Raising a lower bound a few pairs of Majorana operators at a time: 3 electrons in 3 orbitals of the radical cation of 1,3-dioxolane with its C4–H10 and C4–H11 bonds stretched to 2.25 Å

C₃H₆O₂⁺, the radical cation of 1,3-dioxolane (SMILES C1COCO1, with its heavy atoms numbered from the left), with its C4–H10 and C4–H11 bonds stretched from 1.12 to 2.25 Å. We keep 3 electrons in 3 atom-centred combinations of ROHF/6-31G orbitals of the doublet, and freeze the other 36. They are 1 = sp(C4), 2 = s(H10), 3 = s(H11).

Let a_p and b_p remove an up and a down electron from orbital p, and E_pq = a_p†a_q + b_p†b_q. Then H = Σ h_pq E_pq + ½ Σ (pq|rs) (E_pq E_rs − δ_qr E_ps) is defined by these rounded integrals, with h_pq = h_qp and (pq|rs) = (qp|rs) = (rs|pq). Any others are set to zero. That can drop small repulsion integrals, apart from their mean field, which we add to h. With that and the rounding, this H is only a model of the active space. Energies are in millihartree.
h11 = −1580, h22 = −1114, h33 = −1114, h12 = −76, h13 = −76, h23 = 4
(11|11) = 702, (11|22) = 271, (11|33) = 271, (22|22) = 604, (22|33) = 158, (33|33) = 604
(12|12) = 5, (13|13) = 5
(11|12) = −6, (11|13) = −6, (11|23) = −3, (22|12) = −3, (22|13) = −5, (22|23) = 8, (33|12) = −5, (33|13) = −3, (33|23) = 8
(12|13) = −2

Number the spin orbitals so that c_p = a_p and c_(p+3) = b_p. Take the Majorana operators x_j = c_j† + c_j and w_j = c_j† − c_j, the second without its usual factor of i, to keep everything real. They all anticommute, and x_j† = x_j, w_j† = −w_j, x_j² = 1 and w_j² = −1. The occupation of spin orbital j is (1 − x_j w_j)/2. Then H is this sum:
−2635.5 + 346 x1w1 + 42.75 x1w2 + 42.75 x1w3 − 42.75 w1x2 − 42.75 w1x3 + 192.75 x2w2 − 5 x2w3 + 5 w2x3 + 192.75 x3w3 + 346 x4w4 + 42.75 x4w5 + 42.75 x4w6 − 42.75 w4x5 − 42.75 w4x6 + 192.75 x5w5 − 5 x5w6 + 5 w5x6 + 192.75 x6w6 + 66.5 x1w1x2w2 − 0.25 x1w1x2w3 + 0.25 x1w1w2x3 + 66.5 x1w1x3w3 + 175.5 x1w1x4w4 − 1.5 x1w1x4w5 − 1.5 x1w1x4w6 + 1.5 x1w1w4x5 + 1.5 x1w1w4x6 + 67.75 x1w1x5w5 − 0.75 x1w1x5w6 + 0.75 x1w1w5x6 + 67.75 x1w1x6w6 − 1.25 x1x2w2w3 − 1.25 x1w2x3w3 − 1.5 x1w2x4w4 + 1.25 x1w2x4w5 − 0.5 x1w2x4w6 − 1.25 x1w2w4x5 + 0.5 x1w2w4x6 − 0.75 x1w2x5w5 − 1.25 x1w2x6w6 − 1.5 x1w3x4w4 − 0.5 x1w3x4w5 + 1.25 x1w3x4w6 + 0.5 x1w3w4x5 − 1.25 x1w3w4x6 − 1.25 x1w3x5w5 − 0.75 x1w3x6w6 + 1.25 w1x2w2x3 + 1.25 w1x2x3w3 + 1.5 w1x2x4w4 − 1.25 w1x2x4w5 + 0.5 w1x2x4w6 + 1.25 w1x2w4x5 − 0.5 w1x2w4x6 + 0.75 w1x2x5w5 + 1.25 w1x2x6w6 + 1.5 w1x3x4w4 + 0.5 w1x3x4w5 − 1.25 w1x3x4w6 − 0.5 w1x3w4x5 + 1.25 w1x3w4x6 + 1.25 w1x3x5w5 + 0.75 w1x3x6w6 + 39.5 x2w2x3w3 + 67.75 x2w2x4w4 − 0.75 x2w2x4w5 − 1.25 x2w2x4w6 + 0.75 x2w2w4x5 + 1.25 x2w2w4x6 + 151 x2w2x5w5 + 2 x2w2x5w6 − 2 x2w2w5x6 + 39.5 x2w2x6w6 − 0.75 x2w3x4w4 + 2 x2w3x5w5 + 2 x2w3x6w6 + 0.75 w2x3x4w4 − 2 w2x3x5w5 − 2 w2x3x6w6 + 67.75 x3w3x4w4 − 1.25 x3w3x4w5 − 0.75 x3w3x4w6 + 1.25 x3w3w4x5 + 0.75 x3w3w4x6 + 39.5 x3w3x5w5 + 2 x3w3x5w6 − 2 x3w3w5x6 + 151 x3w3x6w6 + 66.5 x4w4x5w5 − 0.25 x4w4x5w6 + 0.25 x4w4w5x6 + 66.5 x4w4x6w6 − 1.25 x4x5w5w6 − 1.25 x4w5x6w6 + 1.25 w4x5w5x6 + 1.25 w4x5x6w6 + 39.5 x5w5x6w6

E₀ is the lowest energy of this finite-basis H for N↑ = 2 up and N↓ = 1 down electrons. ⟨H⟩ is linear in the moments, the expectation values of products of Majorana operators. As H is real, we can take the state to be real. Then products that are minus their own adjoint have moment zero, and so do those that change N↑ by an odd number. Minimizing ⟨H⟩ over all values of the moments that meet a chosen set of necessary conditions is a semidefinite program, and gives a lower bound (the moment or sum-of-squares hierarchy, or bootstrap).

The conditions that we impose are:
- Box bounds: every moment is within ±1.
- The square O†O has ⟨O†O⟩ ≥ 0 for every real combination O of the operators in a chosen basis, so that their moment matrix ⟨A†B⟩ is positive semidefinite. The basis can hold 1 and any product of two Majorana operators. The matrix has two blocks: mixed, for those that change N↑ by one, and same-spin, for the others. A moment enters the program when it first appears in H or in a condition, so a larger basis can bring new unknowns. So we test a candidate on the known part of its matrix, leaving out the operators whose products with it are new moments.
- Sum rules: ⟨(2N↑ − 4)P⟩ = ⟨(2N↓ − 2)P⟩ = 0 for every operator P that the basis can hold, where 2N↑ = 3 − x1w1 − x2w2 − x3w3 and 2N↓ = 3 − x4w4 − x5w5 − x6w6.

This H is small enough to diagonalize, so we do that first. To make a trial state, we take the main kets of the exact lowest state, and optimize and round their amplitudes. This trial state, which we don't normalize, gives an upper bound. Its kets give the occupations of the spin orbitals, whose creators stand in that order.
ψ = 50|011100⟩ − 33|110100⟩ + 33|101100⟩ + 25|101010⟩ − 25|110001⟩ + 8|011010⟩ + 8|011001⟩ − 6|110010⟩ + 6|101001⟩
Its energy is U ≈ −3246.267. By the gap we mean U minus the lower bound, and by a gain or loss a rise or fall of the lower bound. We also use E₀ to judge our progress and decide when to stop.

We start with these operators in the basis:
Block same-spin: 1, x1w1, x2w2, x3w3, x4w4, x5w5, x6w6
The bound is then −3575.

At each step we look for single operators or small groups that would rule out the current minimizer, and shortlist them, mainly by cheap estimates that use ψ. We try each candidate by solving again, and keep the one that raises the bound most per operator. Those that we show or work through are picked afterwards: the winner, and a sample that favours large gains and violations. Choices are made before rounding, and ties or very near ties are broken arbitrarily. Gains, losses and computed bounds follow from the rounded gaps, so a very small gain or loss shows as zero. Moments, matrix entries, weights and other diagnostics are each rounded from unrounded values, so they can disagree in the last digits, or show as zero when small. Numbers are computed in floating point unless they are called proved. Proved bounds are rounded outwards, and the windows between them come from the printed numbers. By the minimizer we mean the optimal moments, taken near their analytic centre if they aren't unique.

The dual solution is a certificate: it writes ⟨H⟩ as the bound plus nonnegative terms, such as weighted squares. A term's slack is its value in ψ, so the slacks add up to the gap and show where the bound, or ψ, falls short. In a tight certificate, an operator's square can therefore have a large weight only if the operator nearly annihilates ψ. A certificate's split into squares isn't unique, so squares that we quote in different places can come from different splits.

Step 1. The gap is 329. We try 31 candidates, and show 8.
Terms with most slack, taking at most one from each block: the square of x1w1 + 0.89 x4w4 + 0.89 with weight 76 has 80.
(a) The minimizer has ⟨x4w4x5w6⟩ = 1 (−0.12 in ψ; coefficient −0.25 in ⟨H⟩, counting every term with this moment), ⟨x5w6⟩ = 1 (−0.12 in ψ; coefficient −5 in ⟨H⟩), ⟨x1w1x5w6⟩ = 1 (0.08 in ψ; coefficient −0.75 in ⟨H⟩), ⟨x1w1⟩ = −0.56, ⟨x4w4⟩ = −0.37 and ⟨x1w1x4w4⟩ = −0.57. For O = x5w6 − 0.8 x1w1 − 0.8 x4w4 − 0.7,
⟨O†O⟩ = 2.77 − 1.6⟨x1w1x5w6⟩ − 1.6⟨x4w4x5w6⟩ − 1.4⟨x5w6⟩ + 1.28⟨x1w1x4w4⟩ + 1.12⟨x1w1⟩ + 1.12⟨x4w4⟩ = 2.77 (diagonal) − 6.37 (cross terms) = −3.60, against 1.9 in ψ.
Adding x5w6 would constrain ⟨x5w6⟩, ⟨x4w4x5w6⟩, ⟨x2w2x5w6⟩, ⟨x3w3x5w6⟩ and ⟨x1w1x5w6⟩, whose box-bound terms have slack 3 + 3 + 2 + 2 + 1 = 11. It gains 11. The new minimizer satisfies this square mainly by moving ⟨x1w1x5w6⟩ from 1 to −1.
(b) The minimizer has ⟨x4w6⟩ = −1 (−0.46 in ψ; coefficient 42.75 in ⟨H⟩) and ⟨w4x5⟩ = 1 (0.46 in ψ; coefficient −42.75 in ⟨H⟩). For O = x4w4 + x4x5 − w4w6,
⟨O†O⟩ = 3 − 2⟨w4x5⟩ + 2⟨x4w6⟩ − 2⟨x4w4x5w6⟩ = 3.00 − 2.00 − 2.00 − 2.00 = −3.00, against 1.4 in ψ.
Adding x4x5 and w4w6 would constrain ⟨x4w5⟩, ⟨x4w6⟩, ⟨w4x5⟩, ⟨w4x6⟩ and ⟨x4w4x5w6⟩, whose box-bound terms have slack 11 + 11 + 11 + 11 + 3 = 47. They gain 150, and separately they gain 68 and 68.
Gains from other candidates: x1x2 and w1w2 → 72; x1w2 → 14; w4w5 → 68; w4w6 → 68; w5x6 → 11; x1x4, x1w6 and w3w6 → 2.
We keep x4x5 and w4w6. The new certificate has x4x5 in the square of x4w4 + 0.95 x1w1 + 0.71 x6w6 + 0.42 x4x5 + …, with weight 103.

In tables, O combines the new operators, and perhaps some already in the basis, so that its square has a negative average at the minimizer.

Step 2. The gap is 179.4. We try 28 candidates, and show 8.
Terms with most slack: the square of x1w1 + 0.89 x4w4 + 0.41 x4x5 + 0.88 + … with weight 76 has 57.
The off-diagonal moments that lower the minimizer's energy most, relative to ψ, are ⟨x1w2⟩ = −1 (−0.62 in ψ; coefficient 42.75 in ⟨H⟩), ⟨x1w3⟩ = −1 (−0.62 in ψ; coefficient 42.75 in ⟨H⟩) and ⟨w1x2⟩ = 1 (0.62 in ψ; coefficient −42.75 in ⟨H⟩).
The minimizer has ⟨x2w3x4w4⟩ = 1 (−0.26 in ψ; coefficient −0.75 in ⟨H⟩), ⟨x2w3⟩ = 1 (0.45 in ψ; coefficient −5 in ⟨H⟩), ⟨w1x2⟩ = 1 (0.62 in ψ; coefficient −42.75 in ⟨H⟩) and ⟨x4w4⟩ = −0.18. For O = x2w3 + 0.6 w1w3 − 0.6 x4w4 − 0.6,
⟨O†O⟩ = 2.08 − 1.2⟨w1x2⟩ − 1.2⟨x2w3x4w4⟩ − 1.2⟨x2w3⟩ + 0.72⟨x4w4⟩ = 2.08 − 1.20 − 1.20 − 1.20 − 0.13 = −1.65, against 0.72 in ψ.
Adding w1w3 and x2w3 would bring in the new moments ⟨w1w3x4x5⟩ and ⟨w1w3w4w6⟩, and constrain ⟨x1w3⟩, ⟨w1x2⟩, ⟨w1x3⟩, ⟨x2w3x4w4⟩ and 2 more, whose box-bound terms have slack 8 + 8 + 8 + 3 + 2 = 29. They gain 80.2, and separately they gain 44.8 and 2.8.
Other candidates:
add | O | ⟨O†O⟩ | in ψ | gain
x1x2 | x1x2 + 0.7 x1w1 − 0.7 x2w2 | −0.68 | 0.67 | 44.8
x1x3, w2x3 | w2x3 + 0.6 x1x3 + 0.6 x4w4 + 0.6 | −1.7 | 0.72 | 80.2
x1w3, w1x3, w4x6 | x1w3 − w1x3 − x2w2 − 0.9 w4x6 + 0.9 x6w6 | −7.6 | 2.8 | 26.2
w1w2 | w1w2 − 0.7 x1w1 + 0.7 x2w2 | −0.68 | 0.67 | 44.8
x4w6 | x4w6 − 0.7 x1w1 + 0.7 x3w3 | −0.68 | 2.0 | 0.6
x5w6 | x1w1 − 0.8 x5w6 + 0.4 x4w4 + 0.6 | −0.94 | 1.6 | 4.1
x1x5, w2w4, w2x5 | x1x5 + 0.8 w2w4 + 0.8 w2x5 | −1.4 | 1.5 | 1.7
We keep x1x2. The new certificate has x1x2 in the square of x1w1 + 0.65 x4w4 + 0.58 x1x2 + 0.6 + …, with weight 74.

Step 3. The gap is 134.6. We try 27 candidates, and show 8.
The minimizer has ⟨x1w3x4w6⟩ = −1 (0.49 in ψ; coefficient 1.25 in ⟨H⟩), ⟨x1w3⟩ = −1 and ⟨x4w6⟩ = −0.37. For O = w3w6 + 0.8 x1x4 + 0.8 x1w6,
⟨O†O⟩ = 2.28 + 1.6⟨x1w3x4w6⟩ + 1.6⟨x1w3⟩ + 1.28⟨x4w6⟩ = 2.28 − 1.60 − 1.60 − 0.47 = −1.39, against 1.5 in ψ.
Adding x1x4, x1w6 and w3w6 would constrain ⟨x1w3⟩ and ⟨x1w3x4w6⟩, whose box-bound terms have slack 8 + 2 = 10. They gain 1.7. The new minimizer satisfies this square mainly by moving ⟨x1w3x4w6⟩ from −1 to 0.35.
Other candidates:
add | O | ⟨O†O⟩ | in ψ | gain
x1x3 | x1x3 + 0.7 x1w1 − 0.7 x3w3 | −0.69 | 0.67 | 54.8
x1w3 | x1w3 − 0.8 x2w2 + 0.8 x6w6 | −1.2 | 0.78 | 20.8
w1w2 | x2w2 + 0.5 x3w3 + 0.5 x5w5 − 0.4 x1x2 + 0.4 w1w2 | −0.15 | 0.12 | 6.8
w1w3 | w1w3 + 0.7 x1x2 + 0.7 x3w3 | −0.82 | 0.48 | 44.3
x2w3 | x2w3 − 0.8 x4w4 − 0.8 | −1.3 | 1.3 | 35.4
w4x5 | w4x5 + 0.7 x1w1 − 0.7 x2w2 + 0.6 x1x2 | −1.1 | 1.3 | 0.8
w4w5 | x5w5 + 0.6 x2w2 − 0.3 x4x5 + 0.3 w4w5 − 0.5 | −0.044 | 0.14 | 3.3
We keep x1x3. The new certificate has x1x3 in the square of x1w1 + 0.57 x4w4 + 0.53 x1x3 + 0.63 + …, with weight 80.

Step 4. The gap is 79.8. We try 27 candidates.
Off the diagonal, the energy is lowered most by ⟨x2w3⟩ = 1 (0.45 in ψ; coefficient −5 in ⟨H⟩) and ⟨w2x3⟩ = −1 (−0.45 in ψ; coefficient 5 in ⟨H⟩).
As a check, we then solve for each operator not yet in block same-spin, with these gains: x1w2 → 2.9; x1w3 → 2.9; w1x2 → 1.0; w1w2 → 4.4; w1x3 → 1.0; w1w3 → 4.4; x2x3 → 4.1; x2w3 → 4.6; w2x3 → 4.6; w2w3 → 3.0; x4w5 → 6.1; x4x6 → 4.3; x4w6 → 2.6; w4x5 → 2.6; w4w5 → 4.3; w4x6 → 6.1; x5x6 → 8.3; x5w6 → 12.5; w5x6 → 4.4; w5w6 → 8.3.
The best of these is also the best of our candidates. We keep x5w6.

Step 5. The gap is 67.3. We try 25 candidates, and show 9.
Terms with most slack: the square of x6w6 + 0.52 x3w3 + 0.5 x4w4 + 0.26 x1w1 + … with weight 215 has 15; 2.7(1 − ⟨x2w3x4w4⟩) has 3.5; 2.7(1 + ⟨w2x3x4w4⟩) has 3.5.
The minimizer has ⟨w1x2x5w5⟩ = 1 (0.49 in ψ; coefficient 0.75 in ⟨H⟩), ⟨x1w1⟩ = −0.37, ⟨x1w2⟩ = −0.51 and ⟨x2w2x5w5⟩ = −0.71. For O = x5w5 − 0.9 w1x2 + 0.7 x2w2 − 0.5 x1x2,
⟨O†O⟩ = 2.55 − 1.8⟨w1x2x5w5⟩ + 1.4⟨x2w2x5w5⟩ + 0.9⟨x1w1⟩ + 0.7⟨x1w2⟩ = 2.55 − 1.80 − 0.99 − 0.33 − 0.36 = −0.93, against 0.27 in ψ.
Adding w1x2 would bring in the new moment ⟨w1x2x5w6⟩, and constrain ⟨w1x2x5w5⟩ and ⟨w1x2x4w4⟩, whose box-bound terms have slack 0 + 0 = 0. It gains 0.5.
Other candidates:
add | O | ⟨O†O⟩ | in ψ | gain
x1w2 | x1w2 − 0.7 x1x3 − 0.7 x4w4 | −0.82 | 0.70 | 2.5
x1w3, w4x6 | x1w3 − w4x6 + 0.9 x3w3 + 0.9 x6w6 | −3.1 | 2.6 | 5.6
w1w2 | w1w2 + 0.8 x1x3 + 0.7 x2w2 + 0.4 x5w5 | −0.42 | 0.36 | 3.1
x2x3 | x2x3 − 0.8 x2w2 + 0.5 x3w3 − 0.4 x5w5 | −0.71 | 0.69 | 3.6
x2w3 | x2w3 − 0.8 x4w4 − 0.8 | −1.5 | 1.3 | 4.3
x2w3, w2x3 | x4w4 − 0.8 x2w3 + 0.8 w2x3 + 1 | −3.5 | 1.8 | 7.3
w2x3 | w2x3 + 0.8 x4w4 + 0.8 | −1.5 | 1.3 | 4.3
x1x4, x2x5, w2w5 | w2w5 + 0.9 x1x4 + 0.8 x2x5 | −1.3 | 1.9 | 1.0
We keep x2w3.

Step 6. The gap is 63.0. We try 24 candidates, and show 7.
Gains from some candidates: x1w2 → 1.2; x1w2 and x4w5 → 4.2; x2x3 → 2.5; w2x3 → 3.0; x4w5 → 1.7; w5x6 → 2.9; x1w4, x3w6 and w3x6 → 0.9.
A larger group can help where its members can't. So when progress is slow, we may also add many of a block's operators at once, and repeatedly drop those that the certificate needs least. Of the groups along the way that are small enough for one step (never over 14) and keep over 15% of the gain that the pruning starts with, we take the one that gains most per operator. Blocks that lack fewer than four operators are left out. A dash means that the operators added gain too little to be worth pruning, or that pruning left no such group.
block | missing operators | gain from all | group left by pruning | its gain | per operator
same-spin | 18 | 43.3 | w1w2, w1w3, w2w3, w4x6 | 12.3 | 3.1
mixed | 36 | 63.0 | x1x4, x1w4, x1x5, x1x6, w1x4, w1w4, x2w4, x2x6, x2w6, w2x6, w2w6, x3w4 | 13.6 | 1.1
We keep w1w2, w1w3, w2w3 and w4x6.

Step 7. The gap is 50.7. We try 23 candidates, and show 9.
Off the diagonal, the energy is lowered most by ⟨x1w2x4w5⟩ = −1 (0.49 in ψ; coefficient 1.25 in ⟨H⟩), ⟨x1w2w4x5⟩ = 1 (−0.49 in ψ; coefficient −1.25 in ⟨H⟩) and ⟨x1w3x4w6⟩ = −1 (0.49 in ψ; coefficient 1.25 in ⟨H⟩).
add | O | ⟨O†O⟩ | in ψ | gain
x1w2, w1x2, x4w5 | x1w2 − w1x2 + 0.9 x4w5 + 0.9 w4x6 − 0.8 x4w4 | −5.9 | 4.6 | 8.8
x1w2, x4w5 | x1w2 + x4w5 + 0.9 x2w2 + 0.9 x5w5 | −3.1 | 2.6 | 6.3
x1w3 | x1w3 − 0.9 w4x6 + 0.8 x6w6 + 0.6 w4w6 | −1.8 | 1.6 | 2.1
x1w3, w1x3, x4w6 | x4w6 + 0.9 x6w6 + 0.7 x1w3 − 0.7 w1x3 + 0.7 x3w3 | −3.9 | 3.0 | 7.1
w1x2, x4w5, w4x5 | w1x2 − 0.9 x2w2 − 0.8 x5w5 − 0.7 x4w5 + 0.7 w4x5 | −3.8 | 3.7 | 8.0
w1x3 | w1x3 + 0.9 w4x6 − 0.8 x6w6 − 0.6 w4w6 | −1.8 | 1.6 | 2.1
w2x3 | x4w4 + 0.9 w2x3 − 0.3 w4w6 + 0.6 | −0.77 | 1.3 | 3.0
x4w5 | x4w5 − 0.6 x1w1 + 0.6 x2w2 − 0.5 x4x5 | −1.0 | 1.2 | 3.8
x1x4, x2x5, w2w5 | w2w5 + 0.9 x1x4 + 0.8 x2x5 | −1.1 | 1.9 | 0.8
We keep x4w5. To see why x4w5 and x4x5 go together, note that x4w5|011100⟩ = x4x5|011100⟩. So this ket of ψ is annihilated by x4w5 − x4x5. Its square averages to 0.47 in ψ, against 1.0 for x4w5 alone. The new certificate has x4w5 in the square of x4x5 − 0.63 x4w5 + 0.6 x4w4 − 0.29 + …, with weight 21, and its cross terms with x4w5 supply 7.5 of the coefficient 42.75 of ⟨x4w5⟩ in ⟨H⟩.

Step 8. The gap is 46.9. We try 24 candidates, and show 7.
add | O | ⟨O†O⟩ | in ψ | gain
x1w2 | x1w2 − 0.6 x4w4 + 0.6 x4w5 + 0.6 w4x6 | −1.6 | 1.8 | 2.5
x1w3 | x1w3 − 0.6 x4w4 − 0.6 x4w5 − 0.6 w4x6 | −1.6 | 1.8 | 2.5
x1w3, w1x2, w4x5 | x1w3 + w1x2 + 0.9 w4x5 − 0.9 w4x6 | −4.3 | 3.8 | 7.2
x1w3, w1x3, x4w6 | x1w3 − w1x3 − 0.9 x4w4 − 0.9 x4w5 + 0.9 x4w6 | −5.8 | 4.8 | 7.7
w1x3 | w1x3 + 0.6 x4w4 + 0.6 x4w5 + 0.6 w4x6 | −1.6 | 1.8 | 2.5
w2x3 | x4w4 + 0.9 w2x3 − 0.4 w4w6 + 0.6 | −0.71 | 1.3 | 3.0
x1x5, w2w4, x3x4 | w2w4 + 0.7 x1x5 − 0.7 x3x4 | −0.86 | 3.0 | 1.0
We keep w2x3.

Step 9. The gap is 43.9. We try 24 candidates, and show 9.
add | O | ⟨O†O⟩ | in ψ | gain
x1w2 | x1w2 − 0.6 x4w4 + 0.6 x4w5 + 0.6 w4x6 | −1.6 | 1.8 | 2.5
x1w2, w1x2, w4x5 | x1w2 − w1x2 − 0.9 x4w4 − 0.9 w4x5 + 0.9 w4x6 | −5.8 | 4.8 | 7.7
x1w2, w1x3, w4x5 | x1w2 + w1x3 − 0.9 w4x5 + 0.9 w4x6 | −4.4 | 3.8 | 7.2
x1w3 | x1w3 − 0.6 x4w4 − 0.6 x4w5 − 0.6 w4x6 | −1.6 | 1.8 | 2.5
x1w3, w1x2, x4w6 | x1w3 + w1x2 − 0.9 x4w5 + 0.9 x4w6 | −4.4 | 3.8 | 7.2
x1w3, w1x3, x4w6 | x1w3 − w1x3 − 0.9 x4w4 − 0.9 x4w5 + 0.9 x4w6 | −5.8 | 4.8 | 7.7
x1w3, w1x3, w4x5 | w4x5 + 0.8 x1w3 − 0.8 w1x3 − 0.8 x2w2 − 0.8 w4x6 | −4.9 | 2.7 | 6.2
w4x5 | w4x5 + 0.7 x1w1 − 0.7 x2w2 − 0.4 w1w2 | −0.87 | 1.5 | 0.7
w1x4, x2w5, w2x5 | x2w5 + 0.9 w1x4 + 0.7 w2x5 | −0.95 | 1.9 | 0.7
We keep x1w2, w1x2 and w4x5.

Step 10. The gap is 36.2. We try 22 candidates, and show 8.
Off the diagonal, the energy is lowered most by ⟨x1w3x4w6⟩ = −1 (0.49 in ψ; coefficient 1.25 in ⟨H⟩), ⟨x1w3w4x6⟩ = 1 (−0.49 in ψ; coefficient −1.25 in ⟨H⟩) and ⟨w1x3x4w6⟩ = 1 (−0.49 in ψ; coefficient −1.25 in ⟨H⟩).
add | O | ⟨O†O⟩ | in ψ | gain
x1w3 | x1w3 − 0.6 x4w4 − 0.6 x4w5 − 0.6 w4x6 | −1.6 | 1.8 | 3.0
x1w3, w1x3, x4w6 | x1w3 − w1x3 + 0.9 x4w6 + 0.9 w4x5 − 0.8 x4w4 | −5.8 | 4.6 | 9.6
w1x3 | w1x3 + 0.6 x4w4 + 0.6 x4w5 + 0.6 w4x6 | −1.6 | 1.8 | 3.0
w4w5 | w4x5 − 0.9 w4w5 + 0.7 x3w3 − 0.6 x1w2 − 0.5 x5w5 + 0.4 x1w1 | −0.085 | 0.32 | 1.7
w5x6 | x1w1 + 0.9 w5x6 − 0.4 w1w2 − 0.3 w1w3 − 0.3 x5w6 | −0.47 | 0.81 | 2.3
x1w4, x1x6, w3x6 | x1w4 + w3x6 + 0.7 x1x6 | −0.74 | 2.0 | 0.5
x1w4, x3w6, w3x6 | w3x6 + 0.9 x1w4 + 0.7 x3w6 | −1.0 | 1.9 | 0.7
w1w4, x3x6, w3w6 | x3x6 + 0.9 w1w4 + 0.7 w3w6 | −1.0 | 1.9 | 0.7
We keep x1w3, w1x3 and x4w6. The new certificate has x1w3 in the square of x1w3 + 0.99 x1x3 + 0.99 w1w3 − 0.007 w4x6 + …, with weight 85, and its cross terms with x1w3 supply all of the coefficient −1.25 of ⟨x1w3w4x6⟩ in ⟨H⟩.

Step 11. The gap is 26.58. We try 22 candidates, and show 7.
Terms with most slack: the square of x1w1 + 0.83 x4w4 + 0.21 x4x5 + 0.75 + … with weight 82 has 13.
Off the diagonal, the energy is lowered most by ⟨x2w2w5x6⟩ = 0.44 (−0.02 in ψ; coefficient −2 in ⟨H⟩), ⟨x3w3w5x6⟩ = 0.44 (−0.02 in ψ; coefficient −2 in ⟨H⟩) and ⟨x1w2w4x5⟩ = 0.19 (−0.49 in ψ; coefficient −1.25 in ⟨H⟩).
add | O | ⟨O†O⟩ | in ψ | gain
w4w5 | x5w5 + 0.9 w4w5 + 0.8 x2w2 − 0.8 w4x5 + 0.3 x1w2 − 0.3 w1x2 | −0.23 | 0.24 | 1.76
w5x6 | x1w1 + 0.8 w5x6 + 0.3 x1x2 + 0.3 x1x3 + 0.3 | −0.41 | 1.0 | 2.48
x1x4, x1w5, w1x6 | x1w5 − 0.9 w1x6 + 0.4 x1x4 | −0.19 | 1.5 | 0.29
x1w5, w1x6, w1w6 | w1x6 − 0.8 x1w5 − 0.6 w1w6 | −0.41 | 1.0 | 0.70
x1w5, w1x6, x3x6 | w1x6 − 0.9 x1w5 + 0.4 x3x6 | −0.16 | 1.3 | 0.24
x1x6, w1x4, w1w5 | w1w5 − 0.9 x1x6 + 0.4 w1x4 | −0.19 | 1.5 | 0.29
x1x6, w1w5, x3w5 | w1w5 − 0.9 x1x6 + 0.4 x3w5 | −0.16 | 1.3 | 0.24
We keep w5x6. The new certificate has w5x6 in the square of x4w4 + 0.96 x4x5 − 0.96 w4w6 + 0.24 w5x6 + …, with weight 14.

Step 12. The gap is 24.10. We try 10 candidates, and show 7.
add | O | ⟨O†O⟩ | in ψ | gain
x4x6 | x6w6 − 0.9 x4x6 + 0.8 x3w3 + 0.8 x4w6 + 0.3 x1w3 − 0.3 x2w3 | −0.22 | 0.17 | 1.86
x4x6, w4w5, w5w6 | w5x6 + 0.6 x2w3 − 0.6 w5w6 + 0.4 x1w1 − 0.4 w4w5 + 0.1 x4x6 | −0.14 | 0.71 | 3.95
w4w5 | x5w5 + 0.9 w4w5 + 0.8 x2w2 − 0.8 w4x5 + 0.3 x1w2 + 0.3 w2x3 | −0.22 | 0.17 | 1.86
w4w5, x5x6, w5w6 | w5x6 − 0.8 w5w6 − 0.7 x5x6 + 0.7 x5w6 + 0.6 x2w3 − 0.1 w4w5 | −0.35 | 0.47 | 2.61
x5x6 | w5x6 − 0.8 x5x6 + 0.5 x2w3 − 0.5 w2x3 − 0.5 w4x6 + 0.4 x1w1 | −0.38 | 0.78 | 0.53
x5x6, w5w6 | w5x6 − 0.7 x5x6 − 0.7 w5w6 − 0.6 w2x3 + 0.6 x5w6 + 0.4 x1w1 | −0.48 | 0.45 | 1.17
w5w6 | w5x6 − 0.8 w5w6 + 0.5 x2w3 − 0.5 w2x3 + 0.5 x4w5 + 0.4 x1w1 | −0.38 | 0.78 | 0.53
We keep x4x6. Note that x4x6|011100⟩ = x4w6|011100⟩. So this ket of ψ is annihilated by x4x6 − x4w6. Its square averages to 0.47 in ψ, against 1.0 for x4x6 alone. The new certificate has x4x6 in the square of x4x6 − 0.92 x4w6 − 0.8 w4x6 + 0.2 x4w4 + …, with weight 51, and its cross terms with x4x6 supply −21 of the coefficient −42.75 of ⟨w4x6⟩ in ⟨H⟩.

Step 13. The gap is 22.24. We try 4 candidates.
As a check, we then solve for each operator not yet in block same-spin, with these gains: x2x3 → 0.40; w4w5 → 2.00; x5x6 → 0.60; w5w6 → 0.01.
The best of these is also the best of our candidates. We keep w4w5. Note that w4w5|011100⟩ = w4x5|011100⟩. So this ket of ψ is annihilated by w4w5 − w4x5. Its square averages to 0.47 in ψ, against 1.0 for w4w5 alone. The new certificate has w4w5 in the square of w4w5 − 0.93 w4x5 − 0.82 x4w5 − 0.35 x4w4 + …, with weight 57, and its cross terms with w4w5 supply 40 of the coefficient 42.75 of ⟨x4w5⟩ in ⟨H⟩.

Step 14. The gap is 20.24. We try 3 candidates.
Gains from some candidates: x2x3 → 0.43; x5x6 → 0.09; w5w6 → 0.09.
We again try pruning whole blocks.
block | missing operators | gain from all | group left by pruning | its gain | per operator
mixed | 36 | 20.22 | x1x4, x1w4, x1x5, x1x6, w1x4, w1w4 | 11.34 | 1.89
We keep x1x4, x1w4, x1x5, x1x6, w1x4 and w1w4.

Step 15. The gap is 8.90. We try 34 candidates, and show 5.
Terms with most slack: the square of x6w6 + 0.69 x3w3 + 0.5 x4w4 + 0.34 x1w1 + … with weight 156 has 4.6; the square of x1w4 + 0.78 x1x4 + 0.75 w1x4 + 0.64 w1w4 + … with weight 36 has 2.3.
Off the diagonal, the energy is lowered most by ⟨x4w5⟩ = −0.491 (−0.464 in ψ; coefficient 42.75 in ⟨H⟩), ⟨x4w6⟩ = −0.491 (−0.464 in ψ; coefficient 42.75 in ⟨H⟩), ⟨w4x5⟩ = 0.491 (0.464 in ψ; coefficient −42.75 in ⟨H⟩) and ⟨w4x6⟩ = 0.491 (0.464 in ψ; coefficient −42.75 in ⟨H⟩).
add | O | ⟨O†O⟩ | in ψ | gain
w1x5, w1w6 | (no short one found with round coefficients and a sizeable violation) | – | – | 1.92
w1w6, x3w6, w3x6 | x3w6 + w3x6 + 0.8 x1x6 + 0.8 w1w6 + 0.6 x1w4 + 0.6 w1x4 | −0.51 | 0.23 | 2.02
x2x4, w3w4 | x1w4 + w1x4 + 0.8 x1x4 + 0.8 w1w4 + 0.4 x2x4 + 0.4 w3w4 | −0.11 | 0.16 | 1.45
w2x4, x3w4 | x1x4 + w1w4 + 0.8 x1w4 + 0.8 w1x4 + 0.4 w2x4 + 0.4 x3w4 | −0.11 | 0.16 | 1.51
x3x4 | w1x4 + 0.9 x1x4 + 0.9 x1w4 + 0.74 w1w4 + 0.4 x3x4 + 0.27 x1x5 | −0.019 | 0.18 | 0.65
We keep w1x5 and w1w6.

Step 16. The gap is 6.98. We try 32 candidates, and show 8.
add | O | ⟨O†O⟩ | in ψ | gain
x5x6, w5w6 | x5x6 − x5w6 − w5x6 + w5w6 + 0.1 x1w1 − 0.1 w2x3 | −0.0064 | 0.011 | 0.02
w2x4 | x1x4 + 0.9 x1w4 + 0.84 w1x4 + 0.8 w1w4 + 0.38 w2x4 + 0.2 x1x6 | −0.0077 | 0.21 | 0.33
w2w4 | x1w4 + 0.7 x1x4 + 0.7 w1x4 + 0.7 w1w4 + 0.4 w2w4 + 0.2 x1x6 | −0.020 | 0.15 | 0.71
w2w4, x3x4 | x1w4 + w1x4 + 0.8 x1x4 + 0.8 w1w4 + 0.4 w2w4 + 0.4 x3x4 | −0.13 | 0.16 | 1.37
w2x5, x3w4 | w1w4 + 0.8 x1x4 + 0.8 x1w4 + 0.8 w1x4 + 0.4 x3w4 + 0.2 w2x5 | −0.030 | 0.28 | 1.64
x3w6, w3x6 | x3w6 + w3x6 + 0.8 x1x6 + 0.8 w1w6 + 0.6 x1w4 + 0.6 w1x4 | −0.58 | 0.23 | 1.07
w3x4 | x1x4 + 0.9 w1x4 + 0.9 w1w4 + 0.8 x1w4 + 0.4 w3x4 + 0.2 w1x5 | −0.022 | 0.20 | 0.70
w3w4 | x1w4 + 0.7 x1x4 + 0.7 w1x4 + 0.7 w1w4 + 0.4 w3w4 + 0.2 x1x5 | −0.026 | 0.15 | 0.49
We keep w2x5 and x3w4. The new certificate has w2x5 in the square of x1w4 + 0.98 w1x4 + 0.92 w1w4 + 0.12 w2x5 + …, with weight 25.

With 31 operators added, the bound is −3251.61 and the gap is 5.34. We stop here to keep the program small.

Gains from completing one block: same-spin → 0.19; mixed → 5.32.
Putting every allowed operator into the basis would leave a gap of 0.022.

The sum-of-squares certificate for the conditions that we chose, rounded to rational numbers and verified in exact arithmetic, proves E₀ ≥ −3251.61. These are some of its main squares:
weight | operator | slack
167 | x6w6 + 0.67 x3w3 + 0.5 x4w4 + 0.33 x1w1 + … | 3.9
39 | x1w1 − 0.67 w1w2 − 0.63 w1w3 + 0.6 x4w4 + … | 0.4
25 | x1w4 + 0.98 w1x4 + 0.92 w1w4 + 0.86 x1x4 + … | 0.4
Note that x1w1|101100⟩ = w1w2|011100⟩. These kets have amplitudes 33 and 50 in ψ, so they cancel in x1w1 − 0.66 w1w2. Its square averages to 0.62 in ψ, against 1.0 for x1w1 alone.

With the trial state, we have proved −3251.61 ≤ E₀ ≤ −3246.26, a window of 5.35. Our earlier diagonalization gave E₀ ≈ −3246.29, so the lower bound is off by 5.32 and the upper by 0.03.